Contact forces on a line: energy bounds for ABCD with masses 1 : 4 : 6 : 1

Particles on a continuous line, at zero total momentum, have H = Σpᵢ²/2mᵢ − Σgᵢⱼ δ(xᵢ − xⱼ), with ħ = 1, masses m_A = 1, m_B = 4, m_C = 6 and m_D = 1, and couplings g_AB = 3, g_AC = 0, g_AD = 4, g_BC = 4, g_BD = 1 and g_CD = 4. Bound the bottom E of the spectrum of ABCD, and test its stability.

Bounds given as decimals are rounded outwards (lower ones down, upper ones up), and decimal values of ε down. Percentages come from the printed numbers.

Pairs. If the kinetic energy is shared out as Σaᵢⱼpᵢⱼ², with pᵢⱼ conjugate to xᵢ − xⱼ, each attractive pair contributes at least −g²/4a. With μ the reduced mass, the naive a = 1/(6μ) drops the pairs' overall motion, and Hall and Post's a = (mᵢ + mⱼ)/(2μΣm) does not. Their optimized version also mixes spectators' momenta into each pᵢⱼ (particles are numbered alphabetically). Percentages are gaps to the best upper bound, relative to its size.
The attractive pairs AB, AD, BC, BD and CD get a = (5/24, 1/3, 5/72, 5/24, 7/36) and E ≥ −54/5 − 12 − 288/5 − 6/5 − 144/7 = −3576/35 (141%), or a = (25/96, 1/6, 25/144, 25/96, 49/144) and E ≥ −216/25 − 24 − 576/25 − 24/25 − 576/49 ≥ −68.40 (62%). With p₁₂ = (p₁ − p₂)/2 − (41/100)p₃ − (107/400)p₄, p₁₄ = (p₁ − p₄)/2 − (49/516)p₂ − (59/516)p₃, p₂₃ = (p₂ − p₃)/2 − (1/142)p₁ − (21/142)p₄, p₂₄ = (p₂ − p₄)/2 + (29/151)p₁ + (105/302)p₃ and p₃₄ = (p₃ − p₄)/2 + (117/562)p₁ + (231/562)p₂, the shares can be a = (0.35738, 0.53646, 0.19965, 0.10530, 0.39585), rounded down, and E ≥ −46.27 (9.3%).

Orderings. Cut space into the orderings of the particles, and split each contact's g into shares y and y′ for the two orderings that meet there. In one ordering, give the particles numbers u that step up by y from left to right. Completing the squares |∂ᵢΨ + 2mᵢuᵢΨ|², with Σmu shifted to 0, absorbs those shares and leaves the energy ε = −2[Σmu² − (Σmu)²/Σm], so E ≥ min ε. One choice is y = g/2. Another is Barta's, 2mᵢuᵢ = −∂ᵢ ln ψ for ψ = exp(−Σκᵢⱼ|xᵢ − xⱼ|) with κ = μg, and then ε is ψ's local energy. Mirror images are counted together.
Here κ = 12/5 (AB), 0 (AC), 2 (AD), 48/5 (BC), 4/5 (BD) and 24/7 (CD).
ordering | ε for y = g/2 | 2mu from ψ | its ε
ABCD | −1187/24 | −22/5, −8, 216/35, 218/35 | −40.26
ABDC | −142/3 | −22/5, −8, −22/35, 456/35 | −32.03
ACBD | −209/8 | −22/5, −456/35, 56/5, 218/35 | −58.91
ACDB | −34 | −22/5, −456/35, 162/35, 64/5 | −55.02
ADBC | −95/2 | −22/5, −78/35, −32/5, 456/35 | −220/7
ADCB | −214/3 | −22/5, −78/35, −216/35, 64/5 | −35.82
BACD | −70/3 | −64/5, 2/5, 216/35, 218/35 | −43.14
BADC | −454/3 | −64/5, 2/5, −22/35, 456/35 | −34.91
BCAD | −34 | −64/5, 216/35, 2/5, 218/35 | −43.14
BDAC | −34 | −64/5, −162/35, 22/5, 456/35 | −55.02
CABD | −46/3 | −456/35, −22/5, 56/5, 218/35 | −58.91
CBAD | −413/6 | −456/35, 32/5, 2/5, 218/35 | −1356/35
Halving is limited by BADC, where u = (0, 3/2, 7/2, 11/2) and E ≥ −2[196 − 38²/12] = −454/3 (258%). Barta's choice is limited by ACBD, and gives E ≥ −58.91 (39%).

Best shares. Maximizing min ε, with y + y′ ≥ g at each contact, is a convex problem, whose solution is rounded here. The last column compares its multipliers with the orderings' probabilities in the best one-term trial state, each rounded so that they add up to 1.
ordering | y | ε | probability
ABCD | 1.1, 1.83, 2.18 | −42.62 | 0.162 / 0.160
ABDC | 1.59, 0.5, 1.82 | −42.72 | 0.061 / 0.068
ACBD | 0.89, 2.17, 1.35 | −42.72 | 0.149 / 0.122
ACDB | 1, 2.78, −0.35 | −42.66 | 0.065 / 0.056
ADBC | 1.55, 0.5, 2.02 | −42.61 | 0.103 / 0.122
ADCB | 1.15, 1.22, 1.98 | −42.45 | 0.116 / 0.131
BACD | 1.9, 0.2, 2.58 | −42.64 | 0.057 / 0.058
BADC | 1.41, 0.14, 1.42 | −42.67 | 0.024 / 0.025
BCAD | 2.07, −0.2, 2.85 | −42.74 | 0.101 / 0.103
BDAC | −0.46, 3.86, −1 | −42.56 | 0.022 / 0.019
CABD | −0.89, 3.02, 1.46 | −42.68 | 0.049 / 0.041
CBAD | 1.93, −0.02, 2.45 | −42.50 | 0.091 / 0.095
So E ≥ −42.74, and with six decimals in y, E ≥ −42.63 (0.71%, 0.1 s).

Upper bounds. The state exp(−Σ c × gap between neighbours) is continuous if each rate c depends only on the two groups that the gap separates, and an ordering then has weight Π1/c, as does its mirror image.
Barta's ψ has c = 22/5 (A|BCD), 64/5 (B|ACD), 456/35 (C|ABD), 218/35 (D|ABC), 62/5 (AB|CD), 122/7 (AC|BD) and 232/35 (AD|BC), and the weighted mean of its unrounded ε gives E ≤ −41.75. Rates (4.7, 13, 14, 6, 13, 17, 7.3) give −42.07, and a sum of six such terms gives −42.33 (4.4 s).

Result. The same method bounds the fragments, whose energies are the break-up thresholds. For the whole cluster, −42.63 ≤ E ≤ −42.33. The thresholds obey E(BCD) ≥ −29.26, E(BC) + E(AD) ≥ −23.20, E(ABC) ≥ −23.20 and E(ACD) ≥ −12.29, and the rest are no lower than the last, so ABCD is stable by at least 13.